A waveguide of width 4 with three bulges

x | 0 | 4 | 8 | 12 | 13 | 16 | 18 | 20
ceiling | 4 | 6 | 4 | 6 | 4 | 3 | 6 | 4
floor | 0 | 0 | 0 | 0 | 0 | 0 | 0 | 0

Two hard walls run straight between these heights, and level beyond them. Bound the eigenvalues λₙ of −∇² below the continuum.

Bounds are rounded outwards (lower ones down, upper ones up), and all levels with the potential V are rounded down. Gaps and percentages come from the printed numbers, and those over 300% keep two significant digits.

The continuum's edge is π²/16 = 0.6168503. A cross-section of width w costs at least V = π²/w², so the lowest level of −f″ + Vf is a lower bound. Trial states f(x) times the local transverse ground state instead see W = V + (π²(a² + ab + b²)/3 + (a − b)²/4)/w², where a and b are the floor's and ceiling's slopes. So every level of −f″ + Wf is an upper bound (Born–Huang).

x | w | a, b | Ww²
0 to 4 | 4 to 6 | 0, 1/2 | 13π²/12 + 1/16 = 10.75
4 to 8 | 6 to 4 | 0, −1/2 | 13π²/12 + 1/16 = 10.75
8 to 12 | 4 to 6 | 0, 1/2 | 13π²/12 + 1/16 = 10.75
12 to 13 | 6 to 4 | 0, −2 | 7π²/3 + 1 = 24.03
13 to 16 | 4 to 3 | 0, −1/3 | 28π²/27 + 1/36 = 10.26
16 to 18 | 3 to 6 | 0, 3/2 | 7π²/4 + 9/16 = 17.83
18 to 20 | 6 to 4 | 0, −1 | 4π²/3 + 1/4 = 13.41

At the energy edge − κ², the solution that decays on the left starts with f′/f = κ. By Sturm, a level lies lower exactly if f has a node or ends with f′/f < −κ. In unit steps, integrate with each step's least V at κ = 0.48, and with its largest W at κ = 0.33. The integration carries unrounded values.

to x | w there | least V | f′/f | largest W | f′/f
1 | 9/2 | 0.487 | 0.394 | 0.672 | 0.370
2 | 5 | 0.395 | 0.289 | 0.531 | 0.287
3 | 11/2 | 0.326 | 0.176 | 0.430 | 0.160
4 | 6 | 0.274 | 0.050 | 0.356 | −0.0004
5 | 11/2 | 0.274 | −0.063 | 0.356 | −0.161
6 | 5 | 0.326 | −0.134 | 0.430 | −0.289
7 | 9/2 | 0.395 | −0.144 | 0.531 | −0.372
8 | 4 | 0.487 | −0.054 | 0.672 | −0.335
9 | 9/2 | 0.487 | 0.046 | 0.672 | −0.263
10 | 5 | 0.395 | 0.052 | 0.531 | −0.324
11 | 11/2 | 0.326 | −0.009 | 0.430 | −0.606
12 | 6 | 0.274 | −0.127 | 0.356 | −2.118
13 | 4 | 0.274 | −0.281 | 1.502 | node
14 | 11/3 | 0.617 | −0.090 | 0.763 | –
15 | 10/3 | 0.734 | 0.241 | 0.924 | –
16 | 3 | 0.888 | 0.557 | 1.140 | –
17 | 9/2 | 0.487 | 0.426 | 1.982 | –
18 | 6 | 0.274 | 0.214 | 0.881 | –
19 | 5 | 0.274 | 0.080 | 0.536 | –
20 | 4 | 0.395 | 0.082 | 0.838 | –

The first ends above −0.48 with no node, so no level is below 0.3864. The second has a node, so λ₁ ≤ 0.5080. These and finer steps give these levels, where with V only the first is a bound:

step | levels with V | with W
1 | 0.3919, 0.4695, 0.5138 | 0.5069
1/4 | 0.4181, 0.5066, 0.5582 | 0.4733, 0.615994
1/32 | 0.4262, 0.5187, 0.5726 | 0.4644, 0.6043

Cutting off a lead 1.5 widths down with a Robin wall of coefficient κ leaves a tail that costs at least its threshold minus κ². So λₙ is at least the smaller of that and the cut region's n-th level, which finite elements bound by Lehmann–Goerisch. The same functions, with tails that decay at the rate κ, give upper bounds. Binding is the edge minus the upper bound.

n | κ | lower | upper | binding/edge | gap/binding
1 | 0.4075 | 0.450741 | 0.450744 | 26.9% | 0.0018%
2 | 0.2299 | 0.563956 | 0.563970 | 8.57% | 0.026%
3 | 0.0302 | 0.6159312 | 0.6159366 | 0.15% | 0.59%

Neumann cuts at x = 0 and 20 leave level 4 at or above 0.7314, so exactly three levels lie below the edge. Of the binding energies of the first three, in steps of 1/32, V gives 115%, 186% and 4800%, and W gives 92%, 24% and nothing.